7 repelling beads joined by 15 springs into a bipyramid over a 5-gon

Classical beads a to g move in three dimensions. Each of the springs ab, ae, af, ag, bc, bf, bg, cd, cf, cg, de, df, dg, ef, eg has the energy r²/2, and each of the 21 pairs of beads adds 1/r, r being their distance. Springs can cross. Enclose the lowest energy E₀.

Bounds are rounded outwards (lower ones down, upper ones up), the best c down, and energies in other dimensions up. Gaps come from the printed bounds.

For any w > 0, 1/r ≥ m(w) − wr²/2 with m = (3/2)w^(1/3), and equality at w = 1/r³. Giving each pair a weight w leaves Σ m(w) plus a quadratic form in the positions, with the matrix Ω = L − L(w), where L is the springs' graph Laplacian and L(w) that of the weights. So Ω ⪰ 0 proves E₀ ≥ Σ m(w).

Equal weights. The degrees are 4, 4, 4, 4, 4, 5, 5, and det(λ − L) = λ(λ − 5)(λ − 7)(λ² − 9λ + 19)². Its lowest nonzero root, 3.382, must cover the eigenvalue 7w of L(w), so w = 0.4831 (rounded down) and E₀ ≥ 24.71.

Paths. There are 15, 6 pairs at graph distances D = 1, 2. Try w = c/D³. By Cauchy–Schwarz a pair's r² is at most D times the sum of r² along a shortest path, so it loads each spring there by c/D², shared equally among such paths. The loads, divided by c, are
af ag bf bg cf cg df dg ef eg: 1 + (13/15)/4 = 1.2167
ab ae bc cd de: 1 + (2/3)/4 = 1.1667
Loads up to 1 keep Ω ⪰ 0, so c ≈ 0.8219. The unrounded c gives m ≈ 1.4051, 0.7025 and E₀ ≥ 25.29. Testing Ω directly allows c = 0.882, for 25.89.

Free weights. E is convex in the Gram matrix of the beads, so its minimum in 6 dimensions is easy to find, and its unrounded distances give the best w, here rounded down.
pairs | D | r | w | m
ab ae bc cd de | 1 | 1.068 | 0.821 | 1.40456
af ag bf bg cf cg df dg ef eg | 1 | 1.090 | 0.771 | 1.37544
ac ad bd be ce | 2 | 1.727 | 0.194 | 0.86834
fg | 2 | 1.206 | 0.57 | 1.24370
Ω has the diagonal 0.428, 0.428, 0.428, 0.428, 0.428, 0.575, 0.575, and exact elimination finds only the positive pivots 0.428, 0.353, 0.313, 0.01, 0.009, 0.003. So E₀ ≥ 26.3626. Weights of 14 digits (<0.01 s) give 26.371616, and with the best of 150 descents in 3D,
26.371616 ≤ E₀ ≤ 26.371617.

Relative to the upper bound, the gap is 6.3% with equal weights, 4.1% with paths, 1.8% with the best c and under 0.0001% with free weights. The relaxed optimum spans 3 dimensions (numerically), with Σx² = 2.06, 2.06, 0.727 along its principal axes. The best energies found in 1D (34.3295) and in 2D (27.6237) obey the same bound.